Which excitation classes a density-matrix bound needs: phosphine oxide (H₃PO), (6e, 6o)

The model geometry is C3v, with these bond lengths in Å: P–O 1.49; each P–H 1.42. Angle: H1–P–H2 100°. H is the Coulomb Hamiltonian of 6 electrons in the 6 natural orbitals of a ¹A′ CASSCF/cc-pVDZ solution, with 10 inner orbitals (8 a′, 2 a″) kept full. This finite model is defined by its integrals in double precision, and its lower bounds say nothing about the continuum.

Orbitals (Cs labels; main atomic weights):
1 (a′): σ(P–H); H 1s 40%, P 3s 36%
2 (a′): σ(P–H1); H1 1s 39%, P 3p 35%
3 (a″): σ(P–H2, P–H3); H2/H3 1s 59%, P 3p 35%
4 (a′): σ*(P–H); H 1s 56%, P 3s 33%
5 (a′): σ*(P–H1); P 3p 43%, H1 1s 26%, non-valence 13%
6 (a″): σ*(P–H2, P–H3); P 3p 43%, H2/H3 1s 39%, non-valence 13%

The determinant Φ with occupations |222000⟩ lies at −417.3213 hartree. E is H's lowest singlet eigenvalue, in millihartree (mEh) from there, and −E will be called the correlation energy. If operators are sorted by whether each index is filled or empty in Φ, which classes tighten the lower bound?

Energy bounds are rounded outwards (lower ones down, upper ones up). The gaps and percentages that follow come from the printed numbers.

⟨H⟩ is linear in the one- and two-electron density matrices (the moments), so its minimum under conditions that every state obeys is a lower bound, here certified in interval arithmetic. The minimizing moments are called the optimum. With annihilators a, occupations n = a†a and their total N, ⟨B†B⟩ ≥ 0 for any linear combination B of monomials aa (D), a†a† (Q) or a†a (G). For aaa (T1) or a†aa (T2), the three-electron terms cancel in ⟨B†B + BB†⟩ ≥ 0. The moments are spin-invariant, and obey the sum rules ⟨X(N − 6)⟩ = ⟨XS_z⟩ = 0 for X = 1 or a†a.

Full CI (95 ¹A′ functions) gives a state Ψ with the leading weights |222000⟩ 0.971, |112110⟩ 0.0044, |121101⟩ 0.0044, |202020⟩ 0.0030, |220002⟩ 0.0030, |211101⟩ 0.0024 and occupations 1.986, 1.977, 1.977, 0.026, 0.017, 0.017. Ψ proves E ≤ −45.0663 and is numerically exact, so a lower bound's gap to that is its own slack. DQG gives E ≥ −49.18 in 0.2 s, a gap of 4.1137 mEh, or 9.1% of the correlation energy.

Write o for an annihilator on the filled orbitals 1, 2 and 3, and v for one on the empty 4, 5 and 6. The column Φ has ⟨B†B⟩, or ⟨B†B + BB†⟩, in Φ for a monomial B on distinct spin orbitals. Moments are uncertified. Barring one class of monomials from the B of DQG gives:
class | monomials | Φ | E ≥ without it | factor on the gap
oo (D) | C(6,2) = 15 | 1 | −50.01 | ×1.20
ov (D) | 6×6 = 36 | 0 | −49.62 | ×1.11
vv (D) | C(6,2) = 15 | 0 | −50.05 | ×1.21
o†o† (Q) | C(6,2) = 15 | 0 | −50.33 | ×1.28
o†v† (Q) | 6×6 = 36 | 0 | −49.57 | ×1.09
v†v† (Q) | C(6,2) = 15 | 1 | −50.28 | ×1.27
o†o (G) | 6×6 = 36 | 0 | −51.27 | ×1.51
o†v (G) | 6×6 = 36 | 0 | −89.6 | ×10.8
v†o (G) | 6×6 = 36 | 1 | −89.6 | ×10.8
v†v (G) | 6×6 = 36 | 0 | −51.31 | ×1.52

Without vv, the optimum violates D, for example on orbitals 1 [σ(P–H)], 5 [σ*(P–H1)] and 6 [σ*(P–H2, P–H3)]. Take B₁ = a₁↓a₁↑, B₂ = a₅↓a₅↑ and B₃ = a₆↓a₆↑.
rounded mean of | Ψ | optimum
B₁†B₁ = n₁↑n₁↓ | 0.9881 | 0.9890
B₂†B₂ = n₅↑n₅↓ | 0.0040 | 0.0048
B₃†B₃ = n₆↑n₆↓ | 0.0040 | 0.0048
B₁†B₂ = a†₁↑a†₁↓a₅↓a₅↑ | −0.0209 | −0.0535
B₁†B₃ = a†₁↑a†₁↓a₆↓a₆↑ | −0.0209 | −0.0535
B₂†B₃ = a†₅↑a†₅↓a₆↓a₆↑ | 0.0019 | −0.0016
For B = B₁ + 7B₂ + 7B₃, the last column gives ⟨B†B⟩ = 0.9890 + 49×0.0048 + 49×0.0048 − 14×0.0535 − 14×0.0535 − 98×0.0016 = −0.1954, against 0.9811 in Ψ.

Without o†o†, the optimum violates Q, for example on orbitals 2 [σ(P–H1)], 3 [σ(P–H2, P–H3)] and 4 [σ*(P–H)]. Take B₁ = a†₄↑a†₄↓, B₂ = a†₃↑a†₃↓ and B₃ = a†₂↑a†₂↓.
rounded mean of | Ψ | optimum
B₁†B₁ = (1−n₄↑)(1−n₄↓) = 1 − n₄↑ − n₄↓ + n₄↑n₄↓ | 0.9803 | 0.9793
B₂†B₂ = (1−n₃↑)(1−n₃↓) = 1 − n₃↑ − n₃↓ + n₃↑n₃↓ | 0.0069 | 0.0055
B₃†B₃ = (1−n₂↑)(1−n₂↓) = 1 − n₂↑ − n₂↓ + n₂↑n₂↓ | 0.0069 | 0.0055
B₁†B₂ = a₄↓a₄↑a†₃↑a†₃↓ = a†₃↑a†₃↓a₄↓a₄↑ | −0.0479 | −0.0483
B₁†B₃ = a₄↓a₄↑a†₂↑a†₂↓ = a†₂↑a†₂↓a₄↓a₄↑ | −0.0479 | −0.0483
B₂†B₃ = a₃↓a₃↑a†₂↑a†₂↓ = a†₂↑a†₂↓a₃↓a₃↑ | 0.0028 | −0.0059
For B = B₁ + 7B₂ + 7B₃, the last column gives ⟨B†B⟩ = 0.9793 + 49×0.0055 + 49×0.0055 − 14×0.0483 − 14×0.0483 − 98×0.0059 = −0.4123, against 0.5897 in Ψ.

Without o†v, the optimum violates G, for example on orbitals 1 [σ(P–H)], 2 [σ(P–H1)], 3 [σ(P–H2, P–H3)], 4 [σ*(P–H)], 5 [σ*(P–H1)] and 6 [σ*(P–H2, P–H3)]. Take B₁ = a†₅↑a₂↑, B₂ = a†₆↑a₃↑ and B₃ = a†₁↑a₄↑.
rounded mean of | Ψ | optimum
B₁†B₁ = n₂↑(1−n₅↑) = n₂↑ − n₂↑n₅↑ | 0.986 | 0.981
B₂†B₂ = n₃↑(1−n₆↑) = n₃↑ − n₃↑n₆↑ | 0.986 | 0.981
B₃†B₃ = (1−n₁↑)n₄↑ = n₄↑ − n₁↑n₄↑ | 0.004 | 0.019
B₁†B₂ = a†₂↑a₅↑a†₆↑a₃↑ = −a†₂↑a†₆↑a₅↑a₃↑ | −0.003 | 0.000
B₁†B₃ = a†₂↑a₅↑a†₁↑a₄↑ = a†₁↑a†₂↑a₅↑a₄↑ | 0.008 | 0.135
B₂†B₃ = a†₃↑a₆↑a†₁↑a₄↑ = a†₁↑a†₃↑a₆↑a₄↑ | −0.008 | −0.135
For B = B₁ − B₂ − 6B₃, the last column gives ⟨B†B⟩ = 0.981 + 0.981 + 36×0.019 − 2×0.000 − 12×0.135 − 12×0.135 = −0.594, against 1.930 in Ψ.

Now add one three-index class to DQG. An eigenvalue is the least value of a condition's mean square over B with coefficients of norm 1, here at the DQG optimum (– if above −10⁻⁵).
class | monomials | Φ | eigenvalue | E ≥ | gap closed
ooo (T1) | C(6,3) = 20 | 1 | – | −49.18 | 0%
oov (T1) | C(6,2)×6 = 90 | 0 | −0.0021 | −47.39 | 44%
ovv (T1) | 6×C(6,2) = 90 | 0 | −0.0021 | −47.37 | 44%
vvv (T1) | C(6,3) = 20 | 1 | – | −49.18 | 0%
o†oo (T2) | 6×C(6,2) = 90 | 0 | −0.0012 | −49.08 | 2.4%
o†ov (T2) | 6×6×6 = 216 | 0 | −0.0026 | −47.29 | 46%
o†vv (T2) | 6×C(6,2) = 90 | 1 | – | −49.18 | 0%
v†oo (T2) | 6×C(6,2) = 90 | 1 | – | −49.18 | 0%
v†ov (T2) | 6×6×6 = 216 | 0 | −0.0023 | −47.17 | 49%
v†vv (T2) | 6×C(6,2) = 90 | 0 | −0.00094 | −49.06 | 2.9%

Within v†ov, the DQG optimum violates T2, for example on orbitals 1 [σ(P–H)], 2 [σ(P–H1)], 4 [σ*(P–H)] and 5 [σ*(P–H1)]. Take B₁ = a†₅↓a₄↑a₂↑, B₂ = a†₄↓a₅↑a₁↑ and B₃ = a†₅↓a₅↑a₂↑, with {B₁†, B₂} = 0 (braces are anticommutators).
rounded mean of | Ψ | DQG
{B₁†, B₁} = n₂↑n₄↑(1−n₅↓) + (1−n₂↑)(1−n₄↑)n₅↓ = n₅↓ + n₂↑n₄↑ − n₂↑n₅↓ − n₄↑n₅↓ | 0.0101 | 0.0085
{B₂†, B₂} = n₁↑(1−n₄↓)n₅↑ + (1−n₁↑)n₄↓(1−n₅↑) | 0.0065 | 0.0032
{B₃†, B₃} = n₂↑n₅↑(1−n₅↓) + (1−n₂↑)(1−n₅↑)n₅↓ | 0.0038 | 0.0026
{B₁†, B₃} = [n₂↑(1−n₅↓) − (1−n₂↑)n₅↓]a†₄↑a₅↑ = (n₂↑ − n₅↓)a†₄↑a₅↑ | −0.0039 | −0.0031
{B₂†, B₃} = −[n₅↑ + (1−n₅↑)]a†₁↑a†₅↓a₄↓a₂↑ = −a†₁↑a†₅↓a₄↓a₂↑ | −0.0032 | −0.0031
For B = B₁ + 2B₂ + 2B₃, the last column gives ⟨B†B + BB†⟩ = 0.0085 + 4×0.0032 + 4×0.0026 − 4×0.0031 − 8×0.0031 = −0.0055, against 0.0101 in Ψ. Alone, this 3×3 block gives E ≥ −49.10, closing 1.9% of the gap.

Two classes in the same B also bring their cross terms. The best six of the 21 pairs within T1 or T2:
pair | their separate shares | E ≥ | gap closed
ovv with ooo | 44% and 0% | −45.809 | 82%
o†vv with v†ov | 0% and 49% | −45.813 | 82%
o†ov with v†oo | 46% and 0% | −45.889 | 80%
oov with vvv | 44% and 0% | −46.085 | 75%
o†oo with v†ov | 2.4% and 49% | −46.758 | 59%
o†ov with v†ov | 46% and 49% | −46.797 | 58%

Across ovv and ooo, the DQG optimum violates T1, for example on orbitals 2 [σ(P–H1)], 3 [σ(P–H2, P–H3)], 4 [σ*(P–H)] and 5 [σ*(P–H1)]. Take B₁ = a₃↓a₃↑a₂↑, B₂ = a₄↓a₄↑a₂↑ and B₃ = a₅↓a₅↑a₂↑.
rounded mean of | Ψ | DQG
{B₁†, B₁} = n₂↑n₃↑n₃↓ + (1−n₂↑)(1−n₃↑)(1−n₃↓) = 1 − n₂↑ − n₃↑ − n₃↓ + n₂↑n₃↑ + n₂↑n₃↓ + n₃↑n₃↓ | 0.9753 | 0.9790
{B₂†, B₂} = n₂↑n₄↑n₄↓ + (1−n₂↑)(1−n₄↑)(1−n₄↓) | 0.0080 | 0.0051
{B₃†, B₃} = n₂↑n₅↑n₅↓ + (1−n₂↑)(1−n₅↑)(1−n₅↓) | 0.0046 | 0.0036
{B₁†, B₂} = [n₂↑ + (1−n₂↑)]a†₃↑a†₃↓a₄↓a₄↑ = a†₃↑a†₃↓a₄↓a₄↑ | −0.0479 | −0.0526
{B₁†, B₃} = [n₂↑ + (1−n₂↑)]a†₃↑a†₃↓a₅↓a₅↑ = a†₃↑a†₃↓a₅↓a₅↑ | −0.0149 | −0.0025
{B₂†, B₃} = [n₂↑ + (1−n₂↑)]a†₄↑a†₄↓a₅↓a₅↑ = a†₄↑a†₄↓a₅↓a₅↑ | 0.0042 | 0.0045
For B = B₁ + 13B₂ − 11B₃, the last column gives ⟨B†B + BB†⟩ = 0.9790 + 169×0.0051 + 121×0.0036 − 26×0.0526 + 22×0.0025 − 286×0.0045 = −0.3231, against 0.7651 in Ψ. Alone, this 3×3 block gives E ≥ −49.10, closing 1.9% of the gap.

Across o†vv and v†ov, the DQG optimum violates T2, for example on orbitals 2 [σ(P–H1)], 3 [σ(P–H2, P–H3)], 4 [σ*(P–H)], 5 [σ*(P–H1)] and 6 [σ*(P–H2, P–H3)]. Take B₁ = a†₂↓a₆↑a₄↑, B₂ = a†₅↓a₆↑a₂↑ and B₃ = a†₆↓a₆↑a₃↑.
rounded mean of | Ψ | DQG
{B₁†, B₁} = (1−n₂↓)n₄↑n₆↑ + n₂↓(1−n₄↑)(1−n₆↑) = n₂↓ − n₂↓n₄↑ − n₂↓n₆↑ + n₄↑n₆↑ | 0.97394 | 0.97744
{B₂†, B₂} = n₂↑(1−n₅↓)n₆↑ + (1−n₂↑)n₅↓(1−n₆↑) | 0.01094 | 0.01028
{B₃†, B₃} = n₃↑n₆↑(1−n₆↓) + (1−n₃↑)(1−n₆↑)n₆↓ | 0.00378 | 0.00258
{B₁†, B₂} = −[n₆↑ + (1−n₆↑)]a†₄↑a†₅↓a₂↓a₂↑ = −a†₄↑a†₅↓a₂↓a₂↑ | 0.02422 | 0.02764
{B₁†, B₃} = [n₆↑ + (1−n₆↑)]a†₄↑a†₆↓a₃↑a₂↓ = a†₄↑a†₆↓a₃↑a₂↓ | 0.02422 | 0.02764
{B₂†, B₃} = −[n₆↑ + (1−n₆↑)]a†₂↑a†₆↓a₅↓a₃↑ = −a†₂↑a†₆↓a₅↓a₃↑ | −0.00229 | −0.00403
For B = B₁ − 9B₂ − 18B₃, the last column gives ⟨B†B + BB†⟩ = 0.97744 + 81×0.01028 + 324×0.00258 − 18×0.02764 − 36×0.02764 − 324×0.00403 = −0.15224, against 1.03496 in Ψ. Alone, this 3×3 block gives E ≥ −49.15, closing 0.7% of the gap.

From the best pair, classes are added according to the eigenvalue that they expose at the last optimum.
added | eigenvalue | spin-adapted operators | E ≥ | gap over −E | DQG gap closed | seconds
ovv, ooo | −0.0038 | 45 | −45.809 | 1.6% | 82% | 0.2
oov | −0.00088 | 81 | −45.472 | 0.90% | 90% | 0.3
o†ov | −0.00018 | 162 | −45.449 | 0.85% | 91% | 0.3
vvv | −0.00010 | 171 | −45.385 | 0.71% | 92% | 0.3
v†oo | −0.00008 | 207 | −45.344 | 0.62% | 93% | 0.4
v†vv | −0.00008 | 243 | −45.310 | 0.54% | 94% | 0.5
v†ov | −0.00009 | 324 | −45.1991 | 0.29% | 97% | 0.8
o†oo | −0.00004 | 360 | −45.1186 | 0.12% | 99% | 0.9
o†vv | not calculated | 396 | −45.0843 | 0.040% | 99.6% | 1.0

With 11% of the operators, ovv and ooo bring 82% of what all of T1 and T2 bring.